One proton and five neutrons in the 0f7/2 shell with pairing and a hexadecapole force: bounds on the lowest I = 3, T = 2 level

One proton and five neutrons occupy one j = 7/2 orbit, a finite basis of 16 states, as in the simplest model of ⁴⁶Sc on a ⁴⁰Ca core. In MeV,
H = −1.5 n₀ − 0.37 n₁ + 0.33 n₂ + 0.44 n₃ − 0.11 n₄ − 0.45 n₅ + 0.33 n₆ − 0.07 n₇,
where n_J counts the pairs of angular momentum J = 0, …, 7 (isospin 1 for even J, 0 for odd). The pair energies are those of a hexadecapole–hexadecapole attraction, rounded, with a further 0.5 MeV of attraction for J = 0. Bound E, the lowest of the five levels with total spin I = 3 and isospin T = 2.

Bounds are rounded outwards (lower ones down, upper ones up), and the certificate's collected terms down. Gaps and percentages come from the printed numbers.

⟨H⟩ depends only on the mean n_J ≥ 0, so minimizing it under any conditions that every state obeys bounds E from below. There are 6·5/2 = 15 pairs, so E ≥ 15·(−1.5) = −22.5. Written as a sum over pairs, T² fixes Y = n₀ + n₂ + n₄ + n₆ at T(T + 1)/2 + 3·6·4/8 = 12. Likewise I² fixes X = 2 n₁ + 6 n₂ + 12 n₃ + 20 n₄ + 30 n₅ + 42 n₆ + 56 n₇ at I(I + 1) + 6·4·j(j + 1) = 12 + 378 = 390. These sum rules give −8.54, at n₀ = 47/7, n₆ = 37/7 and n₇ = 3.

The square of the rank-k multipole operator (k = 2, …, 7) can't be negative. Recoupled into pairs, it is G_k = 6 + 2 Σ R_k(J) n_J ≥ 0, with R_k(J) = −8(−1)^J{7/2 7/2 J; 7/2 7/2 k} (a 6j symbol). The isovector one (k ≥ 1) is G′_k = 18 + 2 (Σ_(J even) − 3 Σ_(J odd)) R_k(J) n_J ≥ 0. The SO(5) quasi-spin Casimir gives n₀ = [(6 − v)(16 − v)/4 + t(t + 1) − 6]/8 at seniority v and reduced isospin t. State counting allows (v, t) = (2, 0) and (4, 1), with n₀ = 1 and 1/4, so 1/4 ≤ n₀ ≤ 1.

Of these 15 inequalities the minimum violates six. Each step imposes the violated one that raises the bound most. Only the closest runners-up are named, and bounds come from the unrounded minima.
1. Imposing n₀ ≤ 1 gives E ≥ −2.88, at n₀ = 1, n₄ = 120/11, n₆ = 1/11 and n₇ = 3. In its place, G₅ (which was −8.6) would give −4.43, G₇ (which was −7.5) would give −4.83 and G₃ (which was −12) would give −6.05.
2. G₅ = 6 − (6006 n₀ + 286 n₁ − 3146 n₂ + 78 n₃ + 2678 n₄ − 2178 n₅ + 742 n₆ − 98 n₇)/3003 is −5.65 there. Imposing G₅ ≥ 0 gives E ≥ −2.07, at n₀ = 1, n₂ ≈ 0.549, n₄ ≈ 6.47, n₅ = 3 and n₆ ≈ 3.99. In its place, G′₁ (which was −5.9) would give −2.76.
3. G₂ = 6 + (210 n₀ + 170 n₁ + 98 n₂ + 10 n₃ − 70 n₄ − 110 n₅ − 70 n₆ + 98 n₇)/105 is −1.60 there. Imposing G₂ ≥ 0 gives E ≥ −1.91, at n₀ = 1, n₂ ≈ 0.882, n₄ ≈ 6.56, n₅ ≈ 2.46, n₆ ≈ 3.56 and n₇ ≈ 0.538.
Now all 15 hold. For a certificate, subtract the conditions with rounded multipliers, collect terms, and give all 15 pairs the lowest coefficient:
H ≥ H − 1.141 (1 − n₀) − 0.2364 G₅ − 0.1029 G₂ − 0.8138 (Y − 12) − 0.01307 (X − 390)
≥ 11.6861 − 0.9058 n₀ − 0.5403 n₁ − 0.9060 n₂ + 0.2795 n₃ − 0.9058 n₄ − 0.9058 n₅ − 0.9058 n₆ − 0.9057 n₇
≥ 11.6861 − 15·0.9060 ≥ −1.91.
Leaving out one group at a time, the linear program falls to −2.95 without seniority, to −2.76 without the odd-rank G_k and to −2.07 without the even-rank G_k, and can spare the G′_k.

Trial states in this sector bound E from above. One of greatest G₂, with n_J ≈ 0.55, 0.46, 3.40, 0.71, 3.22, 0.36, 4.83, 1.47, gives E ≤ 1.41. The best I = 3, T = 2 vector in 33 determinants (30 ms), with n_J ≈ 0.92, 0.43, 2.04, 0.52, 4.32, 1.10, 4.71, 0.95, gives E ≤ −0.12. The best vector's excess of 1.79 MeV over −1.91 comes from the certificate's terms (multiplier times value in the unrounded state), led by 1.1855·0.520 for n₃ (34%), 0.2364·2.04 for G₅ (27%), 0.1029·4.21 for G₂ (24%), 0.3657·0.431 for n₁ (9%) and 1.141·0.0756 for (1 − n₀) (5%). The other 1% is rounding and smaller terms.

For O of the form a†a†a† (T1) or a†a†a (T2), the three-body terms of O†O + OO† ≥ 0 cancel, which leaves 37 matrix conditions on the n_J, of size ≤ 8. Step 3 violates eight, above all T2 at rank 11/2 and isospin 1/2. That one implies −39 n₀ + 63 n₁ + 124 n₂ + 35 n₃ − 47 n₄ + 15 n₅ + 4 n₆ + 55 n₇ ≥ 0, where step 3 has −157, and this cut alone gives −1.45. With all 37, a minimum (uncertified) has n_J ≈ 1.00, 0.17, 1.64, 0.00, 5.48, 1.97, 3.87, 0.86.
conditions | E ≥ | gap | time
sum rules | −8.54 | 668% | <1 ms
linear program | −1.91 | 142% | 2 ms
+ T1 | −1.90 | 141% | 30 ms
+ T2 | −1.30 | 94% | 60 ms
Gaps to the upper bound are shares of the 1.26 MeV of binding below 1.14, the mean energy of all T = 2 states. So −1.30 ≤ E ≤ −0.12 MeV, with the lower bound from the T2 row, whose own certificate isn't printed.

Nearby spins have these numbers of levels, two lower bounds and upper bound.
I | levels | linear program | + T1, T2 | E ≤
1 | 3 | −2.04 | −1.41 | −0.26
2 | 4 | −2.27 | −1.65 | −0.57
3 | 5 | −1.91 | −1.30 | −0.12
4 | 5 | −2.09 | −1.49 | −0.38
5 | 6 | −1.67 | −1.09 | 0.05
6 | 4 | −1.80 | −1.22 | −0.42
7 | 4 | −1.33 | −0.79 | −0.02
8 | 3 | −0.84 | −0.32 | 0.41
The lowest T = 2 level lies at or below −0.57. Run on all 11 possible spins, listed or not, the linear program leaves I ≤ 8 for it, the least bound among the rest being −0.03 at I = 9. Adding T1 and T2 leaves I ≤ 7, the least bound among the rest being −0.32 at I = 8.